Lower bounds from smaller clusters, for d d K⁻ K⁻

Four point charges move in continuous three-dimensional space, with H = Σ pᵢ²/2mᵢ + Σᵢ<ⱼ qᵢqⱼ/rᵢⱼ and ħ = 1. Particles 1 to 4 are d, d, K⁻, K⁻, with charges +1, +1, −1, −1 and masses 17.75, 17.75, 4.672, 4.672 in muon masses, so that energies are in muonic hartree. Only Coulomb forces act, and nothing decays. E is the bottom of the spectrum, at zero total momentum, with identical particles symmetric in space. Labels such as 13 name groups of particles. Bound E by splitting H.

Bounds are rounded outwards (lower ones down, upper ones up), with the hydrogen molecules' inverse masses rounded down. Gaps, and percentages of them, come from the printed numbers.

If H is split into pieces, E is at least the sum of their ground energies. An attraction −g/r with kinetic energy νk²/2, where the momentum k is conjugate to the separation, has the ground energy −g²/(2ν). An isolated pair has ν = 1/mᵢ + 1/mⱼ:
attracting pairs | g | ν | energy alone
13, 14, 23, 24 | 1 | 1/17.75 + 1/4.672 | −1.849

Drop the repulsions (12, 34) and divide each particle's kinetic energy equally among its attractions. Rounded down, the pairs get ν₁₃ = ν₁₄ = ν₂₃ = ν₂₄ = 0.1351, so E ≥ −½[4 × 1/0.1351] ≥ −14.804. Tuning the shares was found to gain under 1%.

At zero total momentum p₁ can be eliminated, and any combination Σcₙpₙ with cⱼ − cᵢ = 1 (and c₁ = 0) is conjugate to the separation of i and j. A semidefinite program picks
k₁₃ = 0.39p₂ + p₃ + 0.24p₄, ν₁₃ = 0.1852
k₁₄ = 0.39p₂ + 0.24p₃ + p₄, ν₁₄ = 0.1852
k₂₃ = −0.39p₂ + 0.61p₃ − 0.15p₄, ν₂₃ = 0.1852
k₂₄ = −0.39p₂ − 0.15p₃ + 0.61p₄, ν₂₄ = 0.1852
To three decimals, Σνk² is 0.113p₂² + 0.269p₃² + 0.269p₄² + 0.113p₂·p₃ + 0.113p₂·p₄ + 0.11p₃·p₄, and twice the kinetic energy is 0.113p₂² + 0.27p₃² + 0.27p₄² + 0.113p₂·p₃ + 0.113p₂·p₄ + 0.113p₃·p₄. Unrounded, the latter minus the former is positive semidefinite. So E ≥ −½[4 × 1/0.1852] ≥ −10.800.

A triple can also keep part of a repulsion. Each takes a positive part of the kinetic form, which fixes its three ν (rounded here, with their shares of the isolated values; the rest of each is spent in triples that lack that pair). Its energy is at least inf (hφ)/φ for its Hamiltonian h and any φ > 0 (Barta). Here log φ is a polynomial of 255 terms in compactified distances, and Bernstein expansions verify the infimum. With optimized shares:
134 (and likewise 234): potential −0.44/r₁₃ − 0.44/r₁₄ + 0.5/r₃₄, with ν₁₃ = 0.09588 (35%), ν₁₄ = 0.09588 (35%), ν₃₄ = 0.02175 (5.1%). Its pair 13 alone would have −1.010, and the triple is above −1.0191.
123 (and likewise 124): potential −0.56/r₁₃ − 0.56/r₂₃ + 0.5/r₁₂, with ν₁₃ = 0.1607 (59%), ν₂₃ = 0.1607 (59%), ν₁₂ = 0.0052 (4.6%). Its pair 13 alone would have −0.9757, and the triple is above −1.2301.
So E ≥ −2 × 1.0191 − 2 × 1.2301 ≥ −4.499.

Alternatively, keep all six forces. At each distance R of its nuclei, a hydrogen molecule's electrons lie above the clamped curve W(R), which includes 1/R and is bounded below separately. Let −ε(s) be the resulting lower bound on the nuclear motion sk²/2 + W, so that ε(0) = 1.1746. Let 3 and 4 play the molecule's electrons, with an inverse mass of at least a = 0.214, and keep only the relative motion of 1 and 2, whose inverse masses, rounded down, add up to ν = 0.11266. Scaling gives s = ν/a ≥ 0.52, and E ≥ −ε/a = −1.0177/0.214 ≥ −4.756. Better, give a share θ of the whole potential to this molecule, with a = 0.2128, and the rest to a second, of opposite charges, in which 1 and 2 play the electrons, with inverse mass b = 0.04991. What is left lets the nuclei vibrate with s = (0.11266 − 2b)/a ≥ 0.06 and (0.428 − 2a)/b ≥ 0.048. So E ≥ −1.1066θ²/a − 1.1131(1 − θ)²/b, whose maximum, near θ = 0.811, is at least −4.217.

From above, 200 correlated Gaussians give E ≤ −3.883, in ball arithmetic. Relative to that energy:
pieces | E ≥ | gap | seconds
pairs, equal shares | −14.804 | 281% | –
pairs, mixed momenta | −10.800 | 178% | 0.02
triples | −4.499 | 16% | 50
one hydrogen molecule | −4.756 | 22% | –
two hydrogen molecules | −4.217 | 8.6% | –
Thus −4.217 ≤ E ≤ −3.883, from the row for two hydrogen molecules. Triples close 91% of the gap that pairs leave.

The rest is uncertified. The triples' own trial energies add up to −4.473, so up to about 4.2% of their gap comes from bounding them, and the rest from the splitting. With the repulsions dropped, the best triples would give about −10.3. In the Gaussian state the repulsion is 1.86 (12) and 1.73 (34), or 52% of the pairs' gap of 6.917. Each triple's mean in that state exceeds its bound. The last column is the loss, relative to |E|, of the best splitting without that triple and its copies.
triple | mean | excess, over all copies | loss without it
134 (×2) | −0.8233 | 0.3916 | 49%
123 (×2) | −1.1186 | 0.2230 | 76%

The relaxations' optimal ⟨1/r⟩, beside the Gaussian state's:
pairs | coupling | pairs' optimum | triples' optimum | Gaussians
12 | +1 | dropped | 1.8 | 1.86
13, 14, 23, 24 | −1 | 5.40 | 3.0 | 2.84
34 | +1 | dropped | 1.2 | 1.73